Free energy of the four-state Potts ferromagnet on the fluorite net with two types of bond

The infinite fluorite net has sites A, B and C in each cell (x,y,z). With a bare letter meaning cell 0, the bonds of type 1 are the translates of A–B, A–B(−1,0,0), A–B(0,−1,0) and A–B(0,0,−1); those of type 2 are the translates of B–C, B–C(−1,0,0), B–C(0,−1,0) and B–C(0,0,−1). Each site has one of the colours a, b, c, d, and δᵢⱼ is 1 for equal colours and 0 otherwise. The Boltzmann weight has a factor (5/4)^δᵢⱼ for each bond of type 1 and 2^δᵢⱼ for each bond of type 2. Z sums these weights on a box of N sites with free boundaries. Bound p = lim (ln Z)/N, which is −βf per site.

Bounds are rounded outwards (lower ones down, upper ones up). Gaps and percentages come from the printed numbers.

The best product state found is uniform. By Gibbs–Bogoliubov, p is at least any state's entropy plus its mean log weight, here ln 4 + (1/3) ln(5/4) + (1/3) ln 2, so p ≥ 1.6917.

Order the sites by z, then y, then x, then letter, and write the weight as a product of one factor W per site, which depends on that site and on a few earlier ones, its shield. Summing over the last site turns its W into a number R(shield), and so on backwards, so each site multiplies Z by between min R and max R. Moving a positive factor from some sites in one W to their translates in another leaves p unchanged, and can make R more even. Each site is numbered 0, and its shield 1, 2, … is the first k of its list, but always includes those before the semicolon, with which it interacts.
A: B(−1,0,0), B(0,−1,0), B(0,0,−1); C(−1,0,0), C(0,−1,0), C(0,0,−1), C(1,−1,0), C(0,1,−1)
B: A, C(−1,0,0), C(0,−1,0), C(0,0,−1); C(1,−1,0), C(0,1,−1), C(1,0,−1), B(1,−1,0)
C: B; C(1,−1,0), C(0,1,−1), C(1,0,−1), C(−1,0,0), C(1,1,−1), C(2,−1,0), C(0,2,−1)
Shield states are listed up to permuting the colours.

With nothing moved, only the sites that interact with site 0 matter.
A: W = (5/4)^(δ₀₁ + δ₀₂ + δ₀₃), so R(aaa) = 125/64 + 3 = 317/64, R(aab) = R(aba) = R(abb) = 25/16 + 5/4 + 2 = 77/16, R(abc) = 3×5/4 + 1 = 19/4.
B: W = (5/4)^δ₀₁ · 2^(δ₀₂ + δ₀₃ + δ₀₄), so R(aaaa) = 10 + 3 = 13, R(aaab) = R(aaba) = R(abaa) = 9, R(aabb) = R(abab) = R(abba) = 17/2, R(aabc) = R(abac) = R(abca) = 15/2, R(abbb) = 45/4, R(abbc) = R(abcb) = R(abcc) = 33/4, R(abcd) = 5/4 + 3×2 = 29/4.
C: W = 2^δ₀₁, and R = 2 + 3 = 5 always.
Hence 19/4 × 29/4 × 5 ≤ e^(3p) ≤ 317/64 × 13 × 5, and 1.716 ≤ p ≤ 1.925.

At k = 2, move factors from 2,3 of B to 0,2 of C.
A: W = (5/4)^(δ₀₁ + δ₀₂ + δ₀₃), so R(aaa) = 125/64 + 3 = 317/64, R(aab) = R(aba) = R(abb) = 25/16 + 5/4 + 2 = 77/16, R(abc) = 3×5/4 + 1 = 19/4.
B: W = (5/4)^δ₀₁ · 2^(δ₀₂ + δ₀₃ + δ₀₄) · (5/6)^δ₂₃, so R(aaaa) = 25/3 + 3×5/6 = 65/6, R(aaba) = R(abaa) = 9, R(aabb) = R(abab) = 17/2, R(abba) = 85/12, R(abbb) = 75/8, R(abbc) = 25/24 + 10/3 + 5/3 + 5/6 = 55/8, R(abcb) = R(abcc) = 33/4, R(abcd) = 29/4, and otherwise R = 15/2.
C: W = 2^δ₀₁ · (6/5)^δ₀₂, so R(aa) = 12/5 + 3 = 27/5, R(ab) = 2 + 6/5 + 2 = 26/5.
Hence 19/4 × 55/8 × 26/5 ≤ e^(3p) ≤ 317/64 × 65/6 × 27/5, and 1.711 ≤ p ≤ 1.890.

At k = 3, move factors from 2,3 of B to 0,2 of C and 3,4 of B to 0,3 of C.
A: W = (5/4)^(δ₀₁ + δ₀₂ + δ₀₃), so R(aaa) = 125/64 + 3 = 317/64, R(aab) = R(aba) = R(abb) = 25/16 + 5/4 + 2 = 77/16, R(abc) = 3×5/4 + 1 = 19/4.
B: W = (5/4)^δ₀₁ · 2^(δ₀₂ + δ₀₃ + δ₀₄) · (5/6)^(δ₂₃ + δ₃₄), so R(aaaa) = 125/18 + 3×25/36 = 325/36, R(aaba) = 9, R(aabb) = R(abba) = 85/12, R(abab) = 17/2, R(abbb) = 125/16, R(abbc) = R(abcc) = 25/24 + 10/3 + 5/3 + 5/6 = 55/8, R(abcb) = 33/4, R(abcd) = 29/4, and otherwise R = 15/2.
C: W = 2^δ₀₁ · (6/5)^(δ₀₂ + δ₀₃), so R(aaa) = 72/25 + 3 = 147/25, R(aab) = R(aba) = 12/5 + 6/5 + 2 = 28/5, R(abb) = 2 + 36/25 + 2 = 136/25, R(abc) = 2 + 2×6/5 + 1 = 27/5.
Hence 19/4 × 55/8 × 27/5 ≤ e^(3p) ≤ 317/64 × 325/36 × 147/25, and 1.724 ≤ p ≤ 1.858.

At k = 4, move factors from 1,2 of B to 0,4 of A; 2,3 of B to 0,2 of C; 2,4 of B to 0,4 of C and 3,4 of B to 0,3 of C.
A: W = (5/4)^(δ₀₁ + δ₀₂ + δ₀₃) · (20/19)^δ₀₄, so R(aaaa) = 2.056 + 3 = 5.056, R(aaab) = 5.006, R(aaba) = R(abaa) = R(abbb) = 4.895, R(aabb) = R(abab) = R(abba) = 4.878, R(aabc) = R(abac) = R(abbc) = 4.865, R(abca) = R(abcb) = R(abcc) = 4.816, R(abcd) = 3×1.250 + 1.053 = 4.803.
B: W = (5/4)^δ₀₁ · 2^(δ₀₂ + δ₀₃ + δ₀₄) · (19/20)^δ₁₂ · (6/7)^(δ₂₃ + δ₂₄ + δ₃₄), so R(aaaa) = 5.983 + 3×0.598 = 7.777, R(aaab) = R(aaba) = 7.329, R(aabb) = 2.036 + 3.257 + 2×0.814 = 6.921, R(aabc) = 7.125, R(abaa) = 7.714, R(abab) = R(abba) = 7.286, R(abac) = R(abca) = 7.500, R(abbb) = 7.085, R(abbc) = R(abcb) = R(abcc) = 7.071, R(abcd) = 7.250.
C: W = 2^δ₀₁ · (7/6)^(δ₀₂ + δ₀₃ + δ₀₄), so R(aaaa) = 343/108 + 3 = 667/108, R(aaab) = R(aaba) = R(abaa) = 53/9, R(aabb) = R(abab) = R(abba) = 205/36, R(aabc) = R(abac) = R(abca) = 17/3, R(abbb) = 1207/216, R(abbc) = R(abcb) = R(abcc) = 199/36, R(abcd) = 2 + 3×7/6 = 11/2.
Hence, rounding outwards, 4.802 × 6.921 × 11/2 ≤ e^(3p) ≤ 5.056 × 7.778 × 667/108, and 1.736 ≤ p ≤ 1.831.

Next, arbitrary moved factors are optimized for each side separately, the lower one by a local search. The upper bound is then the Markov entropy decomposition, which replaces the entropy per site by that of a site given its shield. Gaps are relative to Δ = p − 1.6917, the gain over uniformly random states, which is 0.0778 at the midpoint of the best bounds.
k | shield states | p ≥ | p ≤ | gap/Δ | time
1 | 21 | 1.716 | 1.925 | 269% | 0.09 s
2 | 22 | 1.725 | 1.857 | 170% | 0.09 s
3 | 25 | 1.734 | 1.857 | 158% | 0.06 s
4 | 45 | 1.746 | 1.812 | 85% | 0.08 s
5 | 153 | 1.750 | 1.799 | 63% | 0.1 s
6 | 561 | 1.755 | 1.787 | 41% | 0.4 s
7 | 2,145 | 1.758 | 1.785 | 35% | 1 s
8 | 8,385 | 1.759 | 1.780 | 27% | 7 s

Adding C(−1,0,0) for A and C(1,0,−1) for C at k = 4 divides the gap by 1.9, while adding C(0,1,−1) for C at k = 3 removes 6.8% of it. The Bethe approximation, 1.7647, is not excluded by the bounds. At k = 6, the upper bound is 1.925 with nothing moved, no better with one-site factors, 1.793 with pairs, 1.788 with triples and 1.787 with four-site factors, as with all factors.

The local distribution that attains the k = 8 upper bound has, uncertified, ⟨δᵢⱼ⟩ = 0.350 on type 1 and ⟨δᵢⱼ⟩ = 0.446 on type 2, against 0.250 and 0.250 in the product state. With the weight 2^(δᵢⱼ) changed to w^(δᵢⱼ), w = 3/2 gives p ≤ 1.631 and w = 8/3 gives p ≤ 1.986. As p is convex in ln w, with slope (4/3)⟨δᵢⱼ⟩ on type 2, chords to p ≥ 1.759 prove 0.33 ≤ ⟨δᵢⱼ⟩ ≤ 0.60, averaged over bonds of type 2.